Ranking eight arrangements of He₃H⁵⁺ at R = 1.25 bohr

Two electrons move in the continuum around fixed charges Z = 2, 2, 2 and 1. In atomic units Ĥ is the sum of h = −∇²/2 − ΣZ/r for each electron and the Coulomb energies among the electrons and among the centres. With R = 1.25, the shapes are:
(a) He(1), He(2) and He(3) are each a distance R from H, in three perpendicular directions (C3v)
(b) He(1), He(2) and He(3) form an equilateral triangle of side R, and H is 3R/2 from each of them (C3v)
(c) He(1), He(2) and He(3) are each a distance R from H, with He(1) and He(2) opposite and He(3) at right angles to them (C2v, in the yz plane)
(d) He(2), He(3) and H are each a distance R from He(1), with He(2) and He(3) opposite and H at right angles to them (C2v, in the yz plane)
(e) He(1), He(2) and H form an equilateral triangle of side R, and He(3) is a distance R beyond H, on the line from the triangle's centre (C2v, in the yz plane)
(f) He(1), He(2) and He(3) form an equilateral triangle of side R, and H is a distance R beyond He(3), on the line from the triangle's centre (C2v, in the yz plane)
(g) He(1), He(2) and H form an equilateral triangle of side R, and He(3) is a distance 2R beyond H, on the line from the triangle's centre (C2v, in the yz plane)
(h) He(1), He(2) and He(3) form an equilateral triangle of side R, and H is a distance 2R beyond He(3), on the line from the triangle's centre (C2v, in the yz plane)
How are their lowest singlets and triplets ordered?

Bounds are rounded outwards (lower ones down, upper ones up). Widths come from the printed bounds.

Each shape's own Coulomb energy, and certified bounds on its lowest one-electron levels, are:

shape | centres' energy | lower bounds on the levels of h
(a) | 3·2/1.25 + 3·4/1.7678 ≈ 11.588 | 1a₁ −5.785, 1e −4.716, 2a₁ −3.629
(b) | 3·4/1.25 + 3·2/1.875 = 12.8 | 1a₁ −6.529, 1e −4.813, 2a₁ −3.818
(c) | 3·2/1.25 + 2·4/1.768 + 4/2.5 ≈ 10.925 | 1a₁ −5.537, 1b₂ −4.671, 2a₁ −4.463
(d) | 2/1.25 + 2·4/1.25 + 2·2/1.7678 + 4/2.5 ≈ 11.863 | 1a₁ −6.109, 1b₂ −4.918, 2a₁ −4.070
(e) | 3·2/1.25 + 4/1.25 + 2·4/2.415 ≈ 11.313 | 1a₁ −5.797, 2a₁ −4.633, 1b₂ −4.363
(f) | 2/1.25 + 3·4/1.25 + 2·2/2.415 ≈ 12.856 | 1a₁ −6.511, 2a₁ −4.978, 1b₂ −4.727
(g) | 2·2/1.25 + 4/1.25 + 2/2.5 + 2·4/3.637 ≈ 9.400 | 1a₁ −5.442, 1b₂ −4.067, 2a₁ −3.590
(h) | 3·4/1.25 + 2/2.5 + 2·2/3.637 ≈ 11.500 | 1a₁ −6.281, 2a₁ −4.643, 1b₂ −4.570

The electrons' repulsion is positive, so filling those levels gives a lower bound, called bare. Bazley's bound restores part of the repulsion, by the Cauchy–Schwarz inequality 1/r₁₂ ≥ (Q r₁₂ Q)⁻¹ on a set Q of orbital pairs. Correlated Gaussians give the upper bound. If that lies below Bazley's bound ρ on the next level of the same symmetry (or a later one, if several are treated together), their residual, weighted by the inverse kinetic energy, gives a third lower bound (Temple and Lehmann). The lowest singlet has no node and so is totally symmetric, while for other spins the lower bounds are taken over every symmetry and Gaussians are tried in the likeliest. The leading configurations' weights are uncertified. Energies below include the centres' own, unrounded. Each enclosure's width is divided by the difference between the table's highest and lowest upper bounds, and braces group overlapping enclosures.

singlet | lowest found | bare | Bazley | best enclosure | width
(a) | ¹A₁ (1a₁)² 97% | 0.018 | 0.884 | [0.9201949, 0.9202406] | 0.0034%
(b) | ¹A₁ (1a₁)² 98% | −0.258 | 0.798 | [0.8459871, 0.8460030] | 0.0012%
(c) | ¹A₁ (1a₁)² 95% | −0.149 | 0.699 | [0.733970, 0.734090] | 0.0089%
(d) | ¹A₁ (1a₁)² 95% | −0.356 | 0.693 | [0.7418852, 0.7419275] | 0.0031%
(e) | ¹A₁ (1a₁)² 94% | −0.282 | 0.710 | [0.770356, 0.770466] | 0.0082%
(f) | ¹A₁ (1a₁)² 98% | −0.166 | 0.879 | [0.9477066, 0.9477509] | 0.0033%
(g) | ¹A₁ (1a₁)² 97% | −1.485 | −0.453 | [−0.3970413, −0.3970101] | 0.0023%
(h) | ¹A₁ (1a₁)² 98% | −1.063 | −0.007 | [0.0401674, 0.0401966] | 0.0022%

So (g) < (h) < (c) < (d) < (e) < (b) < (a) < (f), with (g) the lowest of these by at least 0.4371775. Of 28 comparisons with the upper bounds, the bare bounds settle 6, Bazley's 24 and the best 28. Without the centres' energy the order is (b) < (f) < (h) < (d) < (a) < (e) < (c) < (g).

triplet | lowest found | bare | Bazley | best enclosure | width
(a) | ³E 1a₁ 1e over 99% | 1.087 | 1.703 | [1.720487, 1.720612] | 0.0078%
(b) | ³E 1a₁ 1e over 99% | 1.458 | 2.205 | [2.2180836, 2.2181814] | 0.0061%
(c) | ³B₂ 1a₁ 1b₂ 99% | 0.717 | 1.274 | [1.2855291, 1.2855913] | 0.0039%
(d) | ³B₂ 1a₁ 1b₂ 99% | 0.835 | 1.473 | [1.4829530, 1.4829836] | 0.0019%
(e) | ³A₁ 1a₁ 2a₁ 99% | 0.882 | 1.404 | [1.4211907, 1.4212601] | 0.0043%
(f) | ³A₁ 1a₁ 2a₁ 99% | 1.367 | 2.094 | [2.1229734, 2.1230424] | 0.0043%
(g) | ³B₂ 1a₁ 1b₂ 99% | −0.110 | 0.605 | [0.6208180, 0.6208367] | 0.0012%
(h) | ³A₁ 1a₁ 2a₁ over 99% | 0.575 | 1.315 | [1.3303740, 1.3304262] | 0.0033%

So (g) < (c) < (h) < (e) < (d) < (a) < (f) < (b), with (g) the lowest of these by at least 0.6646924. Of 28 comparisons with the upper bounds, the bare bounds settle 11, Bazley's 28 and the best 28. Without the centres' energy the order is (f) < (b) < (d) < (h) < (e) < (a) < (c) < (g).